Raising a lower bound with T1 and T2 operators, a few at a time: one C–H σ bond and one C–N σ bond of azomethane with its N3–C4 bond stretched to 3.20 Å

Azomethane (C₂H₆N₂, SMILES C/N=N/C, with its heavy atoms numbered from the left), with its N3–C4 bond stretched from 1.43 to 3.20 Å. Bond lengths in Å: C4–H8 1.09. We keep 4 electrons in 4 atom-centred combinations of RHF/6-31G orbitals, and freeze the other 28. They are 1 = p(N3→C4), 2 = p(C4→N3), 3 = sp(C4→H8), 4 = s(H8).

Let a_p and b_p remove an up and a down electron from orbital p, and E_pq = a_p†a_q + b_p†b_q. Then H = Σ h_pq E_pq + ½ Σ (pq|rs) (E_pq E_rs − δ_qr E_ps) is defined by these rounded integrals, with h_pq = h_qp and (pq|rs) = (qp|rs) = (rs|pq). Any others are set to zero. That can drop small repulsion integrals, apart from their mean field, which we add to h. With that and the rounding, this H is only a model of the active space. Energies are in millihartree.
h11 = −1045, h22 = −1421, h33 = −1610, h44 = −1324, h12 = −44, h13 = 3, h14 = 3, h23 = −57, h24 = 29, h34 = −425
(11|11) = 660, (11|22) = 213, (11|33) = 174, (11|44) = 147, (22|22) = 527, (22|33) = 541, (22|44) = 338, (33|33) = 792, (33|44) = 490, (44|44) = 821
(12|12) = 4, (23|23) = 55, (24|24) = 6, (34|34) = 13
(11|12) = −13, (11|23) = 10, (11|24) = 5, (22|12) = −6, (22|13) = −2, (22|23) = 15, (22|24) = 11, (22|34) = −9, (33|12) = −12, (33|14) = −2, (33|23) = 5, (33|34) = 5, (44|12) = −2, (44|14) = −6, (44|23) = −4, (44|24) = −23, (44|34) = 23
(13|23) = −3, (23|24) = 2, (24|34) = −3

E₀ is the lowest energy of this finite-basis H for N↑ = 2 up and N↓ = 2 down electrons. Write u_p = a_p†a_p and d_p = b_p†b_p for the occupations. ⟨H⟩ is linear in the moments, the expectation values of normal-ordered products, which make up the reduced density matrices (RDMs). As H is real, we can take the state to be real, so that a product and its adjoint have the same moment. We also average every state over exchanging up and down, so that ⟨d1⟩ = ⟨u1⟩ and so on. Minimizing ⟨H⟩ over all values of the moments that meet a chosen set of necessary conditions is a semidefinite program, and gives a lower bound (the variational 2-RDM method, or bootstrap).

The N-representability conditions that we impose are:
- Sum rules: ⟨(N↑ − 2)X⟩ = ⟨(N↓ − 2)X⟩ = 0, where X is 1, a_p†a_q or b_p†b_q.
- The square O†O has ⟨O†O⟩ ≥ 0 for every real combination O of the operators in a chosen basis, so that their moment matrix ⟨A†B⟩ is positive semidefinite. It has a block for each way of changing N↑ and N↓, up to exchanging them: a†a (with b†b and 1), a†b, aa, ba, a†a†, a†b†, a and a†. Complete blocks give the P (pair), Q (hole pair) and G (particle–hole) conditions.

For a cubic operator O, the three-body terms cancel in the anticommutator {O†, O} = O†O + OO†, which we take as its square. So ⟨{O†, O}⟩ ≥ 0 is one more condition on the same moments (Erdahl). Cubic operators in the basis get blocks of their own, with entries ⟨{A†, B}⟩. The blocks are a†aa (with b†ba) and b†aa, which if complete give the T2 condition, and aaa and baa, which give T1. As in the T2′ condition, block a†aa can also take linear operators L′ and L″, through ⟨(O + L′)†(O + L′) + (O + L″)(O + L″)†⟩ ≥ 0.

This H is small enough to diagonalize, so we do that first. To make a trial state, we take the main kets of the exact lowest state, and optimize and round their amplitudes. This trial state, which we don't normalize, gives an upper bound. In its kets, pq creates the singlet pair a_p†b_q† + a_q†b_p†, and pp creates a_p†b_p†.
ψ = 500|12 34⟩ + 456|12 33⟩ + 355|12 44⟩ + 214|11 33⟩ + 198|11 34⟩ + 125|11 44⟩ + 122|22 34⟩ + 109|22 33⟩ + 96|22 44⟩ − 50|14 33⟩ + 34|13 44⟩ + 28|14 23⟩ − 12|11 22⟩ + 11|13 22⟩ − 9|24 33⟩ + 6|11 24⟩ + 6|23 44⟩
Its energy is U ≈ −4264.268, and its correlation energy, counted from the determinant of its most occupied natural orbitals, is 113. The orbitals hold 1.05, 0.95, 1.11 and 0.89 electrons. By the gap we mean U minus the lower bound, and by a gain or loss a rise or fall of the lower bound. We also use E₀ to judge our progress and decide when to stop.

We start with every linear and quadratic operator in the basis. The bound is then −4266.128.

At each step we look for single operators or small groups that would rule out the current minimizer, and shortlist them, mainly by cheap estimates that use ψ. We try each candidate by solving again, and keep the one that raises the bound most per operator. Those that we show or work through are picked afterwards: the winner, and a sample that favours large gains and violations. Choices are made before rounding, and ties or very near ties are broken arbitrarily. Gains, losses and computed bounds follow from the rounded gaps, so a very small gain or loss shows as zero. Moments, matrix entries, weights and other diagnostics are each rounded from unrounded values, so they can disagree in the last digits, or show as zero when small. Numbers are computed in floating point unless they are called proved. Proved bounds are rounded outwards, and the windows between them come from the printed numbers, as do percentages. By the minimizer we mean the optimal moments, taken near their analytic centre if they aren't unique.

The dual solution is a certificate: it writes ⟨H⟩ as the bound plus nonnegative terms, such as weighted squares. A term's slack is its value in ψ, so the slacks add up to the gap and show where the bound, or ψ, falls short. In a tight certificate, an operator's square can therefore have a large weight only if the operator nearly annihilates ψ. A certificate's split into squares isn't unique, so squares that we quote in different places can come from different splits. If a square averages to −v at the minimizer, forcing it up to zero should raise the bound by about kv²/2, where k is its stiffness. A new operator often gains more than that, since it allows other squares too. One extra solve gives the stiffness of every square: 1/k = gᵀ(∇²Φ)⁻¹g, where g is the gradient of that average with respect to the independent moments, and Φ = −μ Σ log det is the interior-point solver's barrier, summed over the blocks and scalar inequalities, at the central path's point with μ = gap/200.

Step 1. The gap is 1.860. We try 22 candidates, and show 9.
Slack in each block or other part of the certificate, leaving out any that rounds to zero: a†a 0.93, a†b 0.26, aa 0.07, ba 0.38, a†a† 0.08, a†b† 0.14.
The off-diagonal moments that lower the minimizer's energy most, relative to ψ, are ⟨a2†b3†b2a3⟩ = −0.023 (−0.015 in ψ; coefficient 110 in ⟨H⟩, counting every term with this moment), ⟨a2†b2†b3a3⟩ = −0.0033 (−0.0014 in ψ; coefficient 110 in ⟨H⟩), ⟨a1†b2†b3a3⟩ = 0.017 (0.003 in ψ; coefficient −12 in ⟨H⟩) and ⟨d4a3†a4⟩ = 0.2102 (0.2113 in ψ; coefficient 92 in ⟨H⟩).
add | lowest eigenvector of the enlarged matrix | eigenvalue −v | eigenvector's square in ψ | k | kv²/2 | gain
b2†a2a1, b3†a3a1 | b2†a2a1 − 0.08 b3†a3a1 | −0.0018 | 0.00044 | 340000 | 0.55 | 0.630
b2†a2a1, b3†a3a1, b3†a4a2 | b2†a2a1 − 0.1 b3†a3a1 + 0.05 b3†a4a2 | −0.0021 | 0.00043 | 300000 | 0.66 | 0.718
b2†a2a1, b3†a3a1, b4†a4a1 | 0.8 b2†a2a1 − 0.5 b3†a3a1 − 0.4 b4†a4a1 | −0.0025 | 0.00055 | 110000 | 0.34 | 0.745
b2†a4a2, b3†a4a2, b3†a4a3 | b3†a4a3 − 0.05 b2†a4a2 − 0.04 b3†a4a2 | −0.00089 | 0.00080 | 530000 | 0.21 | 0.226
b3a2a1, b2a3a1, b3a3a1 | b3a2a1 + 0.05 b2a3a1 + 0.04 b3a3a1 | −0.00089 | 0.00080 | 530000 | 0.21 | 0.226
b3a3a1, b3a4a2, b2a4a3 | b2a4a3 + 0.1 b3a4a2 − 0.05 b3a3a1 | −0.0021 | 0.00043 | 300000 | 0.66 | 0.718
b4a3a2, b3a4a2, b2a4a3 | 0.8 b2a4a3 + 0.5 b3a4a2 − 0.4 b4a3a2 | −0.0025 | 0.00055 | 110000 | 0.34 | 0.745
b4a3a2, b2a4a3 | b2a4a3 + 0.07 b4a3a2 | −0.0016 | 0.00030 | 340000 | 0.44 | 0.479
b3a4a2, b2a4a3 | b2a4a3 + 0.08 b3a4a2 | −0.0018 | 0.00044 | 340000 | 0.55 | 0.630
We keep b2†a2a1 and b3†a3a1. To see why b2†a2a1 and b3†a3a1 go together, note that b2†a2a1|14 23⟩ = b3†a3a1|12 34⟩. These kets have amplitudes 28 and 500 in ψ, so they cancel in b2†a2a1 − 0.056 b3†a3a1. Its square averages to 0.00018 in ψ, against 0.00095 for b2†a2a1 alone. The new certificate has b3†a3a1 in the square of b2†a2a1 − 0.06 b3†a3a1, with weight 590, and its cross terms with b3†a3a1 supply 72 of the coefficient 110 of ⟨a2†b3†b2a3⟩ in ⟨H⟩.

Step 2. The gap is 1.230. We try 26 candidates.
Terms with most slack, taking at most one from each block: the square of u2 + d2 − 0.9 u4 − 0.9 d4 + … with weight 108 has 0.20; the square of a2†b2† − 0.87 a1†b1† − 0.15 a4†b4† + 0.1 a1†b2† + … with weight 136 has 0.16; the square of b2†a2a1 − 0.06 b3†a3a1 with weight 590 has 0.12.
As a check, we then solve for each operator not yet in block b†aa, with these gains: b1†a2a1 → 0.020; b1†a3a1 → 0.101; b1†a4a1 → 0.007; b1†a3a2 → 0.010; b1†a4a2 → 0.100; b1†a4a3 → 0.023; b2†a3a1 → 0.000; b2†a4a1 → 0.077; b2†a3a2 → 0.123; b2†a4a2 → 0.005; b2†a4a3 → 0.014; b3†a2a1 → 0.008; b3†a4a1 → 0.000; b3†a3a2 → 0.002; b3†a4a2 → 0.088; b3†a4a3 → 0.032; b4†a2a1 → 0.000; b4†a3a1 → 0.004; b4†a4a1 → 0.115; b4†a3a2 → 0.053; b4†a4a2 → 0.004; b4†a4a3 → 0.120.
The best of these is also the best of our candidates. We keep b2†a3a2, which takes two electrons from p(C4→N3) and sp(C4→H8) and puts one into p(C4→N3).

Step 3. The gap is 1.107. We try 25 candidates, and show 9.
Slack by part: a†a 0.43, a†b 0.05, aa 0.02, ba 0.20, a†a† 0.02, a†b† 0.30, b†aa 0.09.
(a) The minimizer has ⟨u1d3⟩ = 0.307 (0.302 in ψ) and ⟨a2†b3†b2a3⟩ = −0.0163 (−0.0146 in ψ; coefficient 110 in ⟨H⟩). For A = b3†a3a1, B = b2†a2a1 and C = b4†a4a1,
⟨{A†, A}⟩ = ⟨u3⟩ + ⟨u1u3⟩ − ⟨u1d3⟩ − ⟨u3d3⟩ = 0.2688
⟨{A†, B}⟩ = −⟨a2†b3†b2a3⟩ = 0.0163, ⟨{B†, B}⟩ = ⟨u2⟩ + ⟨u1u2⟩ − ⟨u1d2⟩ − ⟨u2d2⟩ = 0.0011
⟨{A†, C}⟩ = −⟨a3†b4†b3a4⟩ = −0.2907, ⟨{B†, C}⟩ = −⟨a2†b4†b2a4⟩ = −0.0165, ⟨{C†, C}⟩ = ⟨u4⟩ + ⟨u1u4⟩ − ⟨u1d4⟩ − ⟨u4d4⟩ = 0.3135
So O = A − 0.9B + 0.9C has ⟨{O†, O}⟩ = −0.0022, against 0.00059 in ψ.
Adding b4†a4a1 would give the enlarged matrix the lowest eigenvalue −0.0010, whose eigenvector's square has stiffness 22000, which suggests a gain of 0.011. It gains 0.141.
(b) The minimizer has ⟨u2d3⟩ = 0.248 (0.253 in ψ) and ⟨u2u4⟩ = 0.2025 (0.2056 in ψ). For A = b3a4a2 and B = b4a3a2,
⟨{A†, A}⟩ = 1 − ⟨u2⟩ − ⟨u3⟩ − ⟨u4⟩ + ⟨u2u4⟩ + ⟨u2d3⟩ + ⟨u3d4⟩ = 0.2688
⟨{A†, B}⟩ = ⟨a3†b4†b3a4⟩ = 0.29070, ⟨{B†, B}⟩ = 1 − ⟨u2⟩ − ⟨u3⟩ − ⟨u4⟩ + ⟨u2u3⟩ + ⟨u2d4⟩ + ⟨u3d4⟩ = 0.3135
So O = A − 0.93B has ⟨{O†, O}⟩ = −0.00076, against 0.00028 in ψ.
Adding b4a3a2 and b3a4a2 would give eigenvalue −0.00041 and stiffness 970000, so we expect 0.082. They gain 0.095, though neither helps alone.
(c) The minimizer has ⟨a1†b2†b3a4⟩ = 0.013 (0.003 in ψ; coefficient 0 in ⟨H⟩) and ⟨u1d3⟩ = 0.307 (0.302 in ψ). For A = b3†a3a1, B = b4†a4a1 and C = b2†a4a3,
⟨{A†, A}⟩ = ⟨u3⟩ + ⟨u1u3⟩ − ⟨u1d3⟩ − ⟨u3d3⟩ = 0.2688
⟨{A†, B}⟩ = −⟨a3†b4†b3a4⟩ = −0.29070, ⟨{B†, B}⟩ = ⟨u4⟩ + ⟨u1u4⟩ − ⟨u1d4⟩ − ⟨u4d4⟩ = 0.3135
⟨{A†, C}⟩ = ⟨a1†b2†b3a4⟩ = 0.0133, ⟨{B†, C}⟩ = −⟨a1†b2†b4a3⟩ = −0.0135, ⟨{C†, C}⟩ = ⟨u2⟩ − ⟨u2d3⟩ − ⟨u2d4⟩ + ⟨u3u4⟩ = 0.0020
So O = A + 0.9B − 0.4C has ⟨{O†, O}⟩ = −0.0011, against 0.0012 in ψ.
Adding b2†a4a3 and b4†a4a1 would give eigenvalue −0.0017 and stiffness 35000, so we expect 0.051. They gain 0.244, and separately they gain 0.103 and 0.141.
Gains from other candidates: b1†a3a1 → 0.001; b1†a4a3 → 0.065; b3†a4a2 → 0.078; b3†a4a3 → 0.050; b4†a3a2 → 0.057; b4†a4a3 → 0.031.
We keep b4†a4a1, which takes two electrons from p(N3→C4) and s(H8) and puts one into s(H8). Note that b3†a3a1|12 34⟩ = −b4†a4a1|12 34⟩ and b3†a3a1|14 23⟩ = b4†a4a1|12 34⟩. In ψ, |12 34⟩ and |14 23⟩ have amplitudes 500 and 28, so they cancel in b3†a3a1 + 0.94 b4†a4a1. Its square averages to 0.0002 in ψ, against 0.28 for b3†a3a1 alone. The new certificate has b4†a4a1 in the square of b3†a3a1 + 0.93 b4†a4a1 − 0.03 b2†a2a1 + …, with weight 271.

Step 4. The gap is 0.966. We try 24 candidates, and show 7.
(a) The minimizer has ⟨a2†b3†b2a3⟩ = −0.019 (−0.015 in ψ; coefficient 110 in ⟨H⟩) and ⟨u2d2⟩ = 0.0289 (0.0283 in ψ). For A = b2†a2a1, B = b3†a3a1, C = b3†a4a2 and D = b2†a3a2,
⟨{A†, A}⟩ = ⟨u2⟩ + ⟨u1u2⟩ − ⟨u1d2⟩ − ⟨u2d2⟩ = 0.00137
⟨{A†, B}⟩ = −⟨a2†b3†b2a3⟩ = 0.01864, ⟨{B†, B}⟩ = ⟨u3⟩ + ⟨u1u3⟩ − ⟨u1d3⟩ − ⟨u3d3⟩ = 0.272
⟨{A†, C}⟩ = ⟨a1†b3†b2a4⟩ = 0.0058, ⟨{B†, C}⟩ = ⟨a1†a3†a4a2⟩ = 0.155, ⟨{C†, C}⟩ = ⟨u3⟩ + ⟨u2u4⟩ − ⟨u2d3⟩ − ⟨u3d4⟩ = 0.217
⟨{A†, D}⟩ = −⟨u2a1†a3⟩ + ⟨d2a1†a3⟩ = 0.0060, ⟨{B†, D}⟩ = −⟨a1†b2†b3a2⟩ = −0.006, ⟨{C†, D}⟩ = −⟨a2†b4†b3a3⟩ = −0.01, ⟨{D†, D}⟩ = ⟨u2⟩ + ⟨u2u3⟩ − ⟨u2d2⟩ − ⟨u2d3⟩ = 0.46
So O = A − 0.1B + 0.04C − 0.01D has ⟨{O†, O}⟩ = −0.00014, against 0.00025 in ψ.
Adding b3†a4a2 would give eigenvalue −0.00025 and stiffness 8800000, so we expect 0.28. It gains 0.132.
(b) The minimizer has ⟨u1d3⟩ = 0.3050 (0.3019 in ψ). For A = b1†a4a3 and B = b4†a4a2,
⟨{A†, A}⟩ = ⟨u1⟩ − ⟨u1d3⟩ − ⟨u1d4⟩ + ⟨u3u4⟩ = 0.00026
⟨{A†, B}⟩ = −⟨a1†b2†b3a4⟩ = −0.0106, ⟨{B†, B}⟩ = ⟨u4⟩ + ⟨u2u4⟩ − ⟨u2d4⟩ − ⟨u4d4⟩ = 0.27
So O = A + 0.04B has ⟨{O†, O}⟩ = −0.00016, against 0.00036 in ψ.
Adding b1†a4a3 and b4†a4a2 would give eigenvalue −0.00043 and stiffness 1200000, so we expect 0.11. They gain 0.161, and separately they gain 0.051 and 0.008.
Gains from other candidates: b2†a4a2 → 0.022; b2†a4a3 → 0.103; b3†a4a1 and b4†a3a1 → 0.023; b3†a4a3 → 0.056; b4†a4a3 → 0.048.
We keep b3†a4a2, which takes two electrons from p(C4→N3) and s(H8) and puts one into sp(C4→H8).

Step 5. The gap is 0.834. We try 25 candidates, and show 9.
Terms with most slack: the square of a2†b2† − 0.81 a1†b1† + 0.25 a3†b3† + 0.1 a1†b2† + … with weight 131 has 0.13; the square of u4 + d4 + 0.47 a3†a4 − 1.62 + … with weight 545 has 0.11.
(a) The minimizer has ⟨a1†b2†b3a4⟩ = 0.011 (0.003 in ψ; coefficient 0 in ⟨H⟩). For A = b1a2a1 and B = b4a3a1,
⟨{A†, A}⟩ = 1 − 2⟨u1⟩ − ⟨u2⟩ + ⟨u1u2⟩ + ⟨u1d1⟩ + ⟨u1d2⟩ = 0.00026
⟨{A†, B}⟩ = ⟨a1†b2†b3a4⟩ = 0.0107, ⟨{B†, B}⟩ = 1 − ⟨u1⟩ − ⟨u3⟩ − ⟨u4⟩ + ⟨u1u3⟩ + ⟨u1d4⟩ + ⟨u3d4⟩ = 0.27
So O = A − 0.04B has ⟨{O†, O}⟩ = −0.00016, against 0.00036 in ψ.
Adding b1a2a1 and b4a3a1 would give eigenvalue −0.00015 and stiffness 570000, so we expect 0.006. They gain 0.007, though neither helps alone.
(b) The minimizer has ⟨u2d4⟩ = 0.2231 (0.2211 in ψ) and ⟨a1†b2†b3a4⟩ = 0.011 (0.003 in ψ; coefficient 0 in ⟨H⟩). For A = b2†a2a1, B = b2†a4a3, C = b3†a3a1 and D = b2†a3a2,
⟨{A†, A}⟩ = ⟨u2⟩ + ⟨u1u2⟩ − ⟨u1d2⟩ − ⟨u2d2⟩ = 0.00135
⟨{A†, B}⟩ = ⟨a1†a2†a4a3⟩ = 0.00006, ⟨{B†, B}⟩ = ⟨u2⟩ − ⟨u2d3⟩ − ⟨u2d4⟩ + ⟨u3u4⟩ = 0.0020
⟨{A†, C}⟩ = −⟨a2†b3†b2a3⟩ = 0.0175, ⟨{B†, C}⟩ = ⟨a1†b2†b3a4⟩ = 0.0107, ⟨{C†, C}⟩ = ⟨u3⟩ + ⟨u1u3⟩ − ⟨u1d3⟩ − ⟨u3d3⟩ = 0.273
⟨{A†, D}⟩ = −⟨u2a1†a3⟩ + ⟨d2a1†a3⟩ = 0.0060, ⟨{B†, D}⟩ = ⟨d2a2†a4⟩ − ⟨u3a2†a4⟩ = 0.0202, ⟨{C†, D}⟩ = −⟨a1†b2†b3a2⟩ = −0.006, ⟨{D†, D}⟩ = ⟨u2⟩ + ⟨u2u3⟩ − ⟨u2d2⟩ − ⟨u2d3⟩ = 0.46
So O = A + 0.8B − 0.1C − 0.05D has ⟨{O†, O}⟩ = −0.00088, against 0.0011 in ψ.
Adding b2†a4a3 would give eigenvalue −0.00085 and stiffness 150000, so we expect 0.054. It gains 0.101.
Gains from other candidates: b1†a2a1 and b1†a3a2 → 0.102; b1†a4a1 → 0.016; b1†a4a3 → 0.020; b2†a3a1 → 0.027; b2†a3a1, b2†a4a2 and b3†a2a1 → 0.125; b4†a2a1 → 0.006; b4†a4a2 → 0.028.
We keep b2†a4a3, which takes two electrons from sp(C4→H8) and s(H8) and puts one into p(C4→N3). The new certificate has b2†a4a3 in the square of b2†a2a1 − 0.48 b3†a3a1 − 0.36 b4†a4a1 + 0.18 b2†a4a3 + …, with weight 426.

Step 6. The gap is 0.733. We try 25 candidates, and show 9.
(a) The minimizer has ⟨u1d3⟩ = 0.3046 (0.3019 in ψ). For A = b1†a4a3, B = b2†a4a3 and C = b3†a4a2,
⟨{A†, A}⟩ = ⟨u1⟩ − ⟨u1d3⟩ − ⟨u1d4⟩ + ⟨u3u4⟩ = 0.00021
⟨{A†, B}⟩ = ⟨a1†a2⟩ − ⟨d3a1†a2⟩ − ⟨d4a1†a2⟩ = 0.00037, ⟨{B†, B}⟩ = ⟨u2⟩ − ⟨u2d3⟩ − ⟨u2d4⟩ + ⟨u3u4⟩ = 0.0020
⟨{A†, C}⟩ = −⟨a1†b2†b3a3⟩ = −0.0073, ⟨{B†, C}⟩ = −⟨a2†b2†b3a3⟩ = 0.003, ⟨{C†, C}⟩ = ⟨u3⟩ + ⟨u2u4⟩ − ⟨u2d3⟩ − ⟨u3d4⟩ = 0.22
So O = A − 0.2B + 0.04C has ⟨{O†, O}⟩ = −0.00014, against 0.00046 in ψ.
Adding b1†a4a3 would give eigenvalue −0.00026 and stiffness 480000, so we expect 0.016. It gains 0.022.
(b) The minimizer has ⟨a2†b4†b2a4⟩ = 0.019 (0.016 in ψ; coefficient 12 in ⟨H⟩) and ⟨u1d3⟩ = 0.3046 (0.3019 in ψ). For A = b2†a2a1, B = b3†a3a1, C = b4†a4a1 and D = b1†a2a1,
⟨{A†, A}⟩ = ⟨u2⟩ + ⟨u1u2⟩ − ⟨u1d2⟩ − ⟨u2d2⟩ = 0.00140
⟨{A†, B}⟩ = −⟨a2†b3†b2a3⟩ = 0.01776, ⟨{B†, B}⟩ = ⟨u3⟩ + ⟨u1u3⟩ − ⟨u1d3⟩ − ⟨u3d3⟩ = 0.27264
⟨{A†, C}⟩ = −⟨a2†b4†b2a4⟩ = −0.01914, ⟨{B†, C}⟩ = −⟨a3†b4†b3a4⟩ = −0.28987, ⟨{C†, C}⟩ = ⟨u4⟩ + ⟨u1u4⟩ − ⟨u1d4⟩ − ⟨u4d4⟩ = 0.30845
⟨{A†, D}⟩ = ⟨a1†a2⟩ − ⟨d1a1†a2⟩ − ⟨d2a1†a2⟩ = −0.00037, ⟨{B†, D}⟩ = −⟨a1†b3†b2a3⟩ = 0.00105, ⟨{C†, D}⟩ = −⟨a1†b4†b2a4⟩ = −0.00210, ⟨{D†, D}⟩ = ⟨u1⟩ + ⟨u1u2⟩ − ⟨u1d1⟩ − ⟨u1d2⟩ = 0.0032
So O = A + B + C + 0.4D has ⟨{O†, O}⟩ = −0.00063, against 0.00047 in ψ.
Adding b1†a2a1 would give eigenvalue −0.00056 and stiffness 400000, so we expect 0.063. It gains 0.088.
Gains from other candidates: b1†a2a1 and b1†a3a1 → 0.098; b1†a3a2 → 0.014; b3†a2a1 → 0.030; b3†a2a1 and b3†a4a1 → 0.118; b3†a3a2 → 0.030; b4†a3a1 → 0.034; b4†a4a2 → 0.032.
We keep b1†a2a1, which takes two electrons from p(N3→C4) and p(C4→N3) and puts one into p(N3→C4).

Step 7. The gap is 0.645. We try 22 candidates, and show 7.
add | eigenvector | −v | in ψ | k | kv²/2 | gain
b1†a3a1 | 0.5 b2†a2a1 + 0.5 b2†a4a3 + 0.4 b1†a3a1 + 0.4 b2†a3a2 + … | −0.0010 | 0.00014 | 17000 | 0.009 | 0.010
b1†a3a2 | 0.8 b2†a4a3 − 0.4 b3†a3a1 − 0.3 b4†a4a1 + 0.1 b1†a3a2 + … | −0.000056 | 0.00014 | 750000 | 0.001 | 0.002
b1†a4a3 | b1†a4a3 − 0.3 b1†a2a1 − 0.09 b3†a3a1 − 0.07 b4†a4a1 + … | −0.00044 | 0.00019 | 630000 | 0.061 | 0.085
b2†a4a1 | 0.8 b2†a4a3 + 0.5 b2†a2a1 − 0.3 b2†a4a1 + 0.3 b1†a2a1 + … | −0.000054 | 0.00022 | 270000 | <0.001 | 0.001
b3†a2a1 | 0.7 b2†a2a1 + 0.5 b3†a2a1 − 0.4 b3†a3a1 − 0.3 b4†a4a1 + … | −0.00034 | 0.00018 | 270000 | 0.016 | 0.034
b3†a4a1, b4†a3a1 | 0.5 b2†a2a1 − 0.5 b3†a4a1 − 0.4 b4†a3a1 − 0.4 b3†a3a1 + … | −0.0013 | 0.00014 | 17000 | 0.014 | 0.046
b1a2a1, b3a3a1 | b1a2a1 − 0.04 b3a3a1 | −0.00018 | 0.00024 | 720000 | 0.012 | 0.015
We keep b1†a4a3, which takes two electrons from sp(C4→H8) and s(H8) and puts one into p(N3→C4).

Step 8. The gap is 0.560. We try 22 candidates, and show 7.
Terms with most slack: the square of u2 + d2 + 0.71 u4 − 2.23 + … with weight 305 has 0.12; the square of a2†b2† − 0.31 a1†b1† + 0.23 a3†b3† + 0.17 a1†b2† + … with weight 151 has 0.12.
Gains from some candidates: b1†a3a1 → 0.020; b1†a4a1 → 0.005; b2†a3a1 → 0.015; b2†a4a2 → 0.020; b4†a2a1 → 0.003; b4†a3a1 → 0.020; b1a2a1, b2a3a1 and b1a3a2 → 0.008.
A larger group can help where its members can't. So when progress is slow, we may also add many of a block's operators at once, and repeatedly drop those that the certificate needs least. Of the groups along the way that are small enough for one step (never over 14) and keep over 15% of the gain that the pruning starts with, we take the one that gains most per operator. Blocks that are hardly violated or lack fewer than four operators are left out. A dash means that the operators added gain too little to be worth pruning, or that pruning left no such group. In block a†aa the pruning starts from only 64 of the missing operators.
block | lowest eigenvalue if complete | missing operators | gain from all | group left by pruning | its gain | per operator
a†aa | −0.0033 | 96 | 0.542 | – | – | –
b†aa | −0.0021 | 16 | 0.489 | b1†a3a2, b2†a3a1, b2†a4a2, b3†a2a1, b4†a2a1, b4†a3a1 | 0.356 | 0.059
baa | −0.0021 | 24 | 0.489 | b1a2a1, b2a2a1, b1a3a1, b2a3a1, b3a3a1, b1a4a1, b2a3a2, b2a4a2, b3a4a2, b4a4a2, b2a4a3, b3a4a3, b4a4a3 | 0.376 | 0.029
We keep b1†a3a2, b2†a3a1, b2†a4a2, b3†a2a1, b4†a2a1 and b4†a3a1.

Step 9. The gap is 0.204. We try 18 candidates.
Terms with most slack: the square of u4 + d4 + 0.47 a3†a4 − 1.64 + … with weight 554 has 0.06; the square of a1†b1† + 0.95 a2†b2† + 0.47 a3†b3† + 0.32 a1†b2† + … with weight 116 has 0.035; the square of b2†a3a1 + 0.7 b1†a3a2 − 0.4 b2†a4a3 − 0.3 b2†a2a1 + … with weight 182 has 0.031.
As a check, we then solve for each operator not yet in block b†aa, with these gains: b1†a3a1 → 0.041; b1†a4a1 → 0.021; b1†a4a2 → 0.038; b2†a4a1 → 0.038; b3†a4a1 → 0.025; b3†a3a2 → 0.026; b3†a4a3 → 0.022; b4†a3a2 → 0.037; b4†a4a2 → 0.042; b4†a4a3 → 0.037.
The best of these is also the best of our candidates. We keep b4†a4a2, which takes two electrons from p(C4→N3) and s(H8) and puts one into s(H8).

Step 10. The gap is 0.162. We try 13 candidates, and show 6.
add | eigenvector | −v | in ψ | k | kv²/2 | gain
b1†a3a1 | 0.7 b1†a2a1 + 0.5 b1†a3a1 + 0.4 b2†a3a2 + 0.3 b2†a4a3 + … | −0.00072 | 0.000009 | 51000 | 0.013 | 0.021
b1†a4a1 | 0.7 b2†a4a3 − 0.5 b2†a4a2 − 0.4 b1†a4a1 − 0.4 b1†a2a1 + … | −0.00063 | 0.000029 | 61000 | 0.012 | 0.022
b3†a3a2 | 0.5 b4†a4a2 + 0.5 b3†a3a2 + 0.5 b2†a3a1 − 0.3 b4†a2a1 + … | −0.00022 | 0.000045 | 160000 | 0.004 | 0.017
b3†a4a3 | 0.6 b3†a4a3 − 0.4 b1†a2a1 − 0.3 b1†a3a2 + 0.3 b2†a4a3 + … | −0.00020 | 0.000007 | 540000 | 0.011 | 0.018
b4†a3a2 | 0.5 b3†a4a2 + 0.5 b4†a3a2 + 0.4 b2†a3a1 + 0.3 b2†a4a3 + … | −0.00039 | 0.000030 | 230000 | 0.017 | 0.039
b4†a4a3 | 0.6 b4†a4a3 + 0.5 b2†a4a3 + 0.4 b2†a3a1 + 0.3 b3†a2a1 + … | −0.00015 | 0.000011 | 900000 | 0.010 | 0.022
We keep b4†a3a2, which takes two electrons from p(C4→N3) and sp(C4→H8) and puts one into s(H8). Note that (b4†a3a2)†|12 44⟩ = −(b3†a4a2)†|12 33⟩. These kets have amplitudes 355 and 456 in ψ, so they cancel in the adjoint of b4†a3a2 + 0.78 b3†a4a2. Its square averages to 0.021 in ψ, against 0.20 for b4†a3a2 alone. The new certificate has b4†a3a2 in the square of b2†a3a1 + 0.93 b4†a3a2 + 0.92 b3†a4a2 − 0.16 b4†a4a2 + …, with weight 73, and its cross terms with b4†a3a2 supply −22 of the coefficient −44 of ⟨u2a3†a4⟩ in ⟨H⟩.

Step 11. The gap is 0.123. We try 15 candidates, and show 8.
Terms with most slack: the square of u4 + d4 + 0.55 u1 − 1.89 + … with weight 488 has 0.035; the square of a1†b1† + 0.82 a2†b2† + 0.33 a3†b3† + 0.29 a1†b2† + … with weight 143 has 0.026; the square of b2†a3a1 + 0.76 b1†a3a2 − 0.53 b2†a2a1 + 0.45 b3†a3a1 + … with weight 156 has 0.016.
add | eigenvector | −v | in ψ | k | kv²/2 | gain
b1†a3a1 | 0.5 b1†a3a1 + 0.5 b2†a3a2 + 0.4 b2†a4a3 + 0.4 b1†a2a1 + … | −0.00046 | 0.000013 | 40000 | 0.004 | 0.008
b1†a4a1 | 0.5 b2†a4a2 + 0.5 b1†a4a1 + 0.4 b1†a2a1 − 0.4 b2†a4a3 + … | −0.00042 | 0.000007 | 49000 | 0.004 | 0.012
b1†a4a2 | 0.6 b1†a3a2 + 0.5 b2†a3a1 + 0.5 b1†a4a2 + 0.4 b2†a4a3 + … | −0.00062 | 0.00015 | 44000 | 0.008 | 0.014
b2†a4a1 | 0.7 b2†a3a1 − 0.4 b2†a4a1 + 0.4 b1†a3a2 + 0.2 b1†a2a1 + … | −0.00068 | 0.00013 | 39000 | 0.009 | 0.010
b3†a4a1 | 0.5 b4†a3a1 + 0.5 b3†a4a1 − 0.5 b4†a4a1 − 0.4 b3†a3a1 + … | −0.00032 | 0.000011 | 99000 | 0.005 | 0.014
b3†a3a2 | 0.5 b3†a3a2 + 0.5 b4†a4a2 + 0.4 b3†a4a2 + 0.4 b4†a3a2 + … | −0.00036 | 0.000018 | 100000 | 0.006 | 0.012
b3†a4a3 | 0.6 b3†a4a3 − 0.4 b3†a3a1 − 0.4 b1†a3a2 − 0.3 b4†a4a1 + … | −0.00015 | 0.000011 | 860000 | 0.010 | 0.022
b1a3a1, b2a3a2, b2a4a2 | 0.8 b2a3a2 − 0.6 b1a3a1 + 0.3 b2a4a2 | −0.00015 | 0.00051 | 57000 | 0.001 | 0.000
We keep b3†a4a3, which takes two electrons from sp(C4→H8) and s(H8) and puts one into sp(C4→H8). The new certificate has b3†a4a3 in the square of b3†a4a3 + 0.82 b4†a2a1 + 0.68 b2†a2a1 − 0.61 b1†a3a2 + …, with weight 128.

With 17 operators added, the bound is −4264.369 and the gap is 0.101. We stop here, because little is left to gain in this way.

To judge what completing one block would gain, we can add up kv²/2 over the negative eigenvectors that it would have at the last minimizer:
block | lowest eigenvalue | Σ kv²/2 | gain
a†aa | −0.0010 | 0.13 | 0.084
b†aa | −0.00047 | 0.028 | 0.030
aaa | 0 | 0 | 0.000
baa | −0.00047 | 0.028 | 0.030
Completing every cubic block would leave a gap of 0.017.

The sum-of-squares certificate for the conditions that we chose, rounded to rational numbers and verified in exact arithmetic, proves E₀ ≥ −4264.369. These are some of its main squares:
weight | operator | slack
556 | d4 + 0.85 u4 + 0.57 d1 − 1.84 + … | 0.032
185 | b4a4 + 0.72 b3a3 − 0.7 b4a3 − 0.7 b3a4 + … | 0.004
521 | b4†a2a1 + 0.32 b3†a2a1 + 0.24 b2†a4a3 + 0.2 b3†a4a3 + … | 0.003
409 | b2†a2a1 + 0.27 b3†a2a1 + 0.24 b3†a4a3 + 0.23 b1†a2a1 + … | 0.001
293 | b3†a3a1 + 0.95 b4†a4a1 + 0.66 b1†a4a3 − 0.14 b2†a3a1 + … | 0.002
206 | b2†a3a1 + 0.82 b1†a3a2 − 0.42 b3†a4a3 − 0.3 b3†a2a1 + … | 0.008
Note that b1†a3a2|22 34⟩ = −b2†a3a1|11 34⟩. These kets have amplitudes 122 and 198 in ψ, so they cancel in b1†a3a2 + 0.62 b2†a3a1. Its square averages to 0.012 in ψ, against 0.045 for b1†a3a2 alone.

With the trial state, we have proved −4264.369 ≤ E₀ ≤ −4264.268, a window of 0.101, or 0.089% of ψ's correlation energy. Our earlier diagonalization gave E₀ ≈ −4264.285, so the lower bound is off by 0.084 and the upper by 0.017.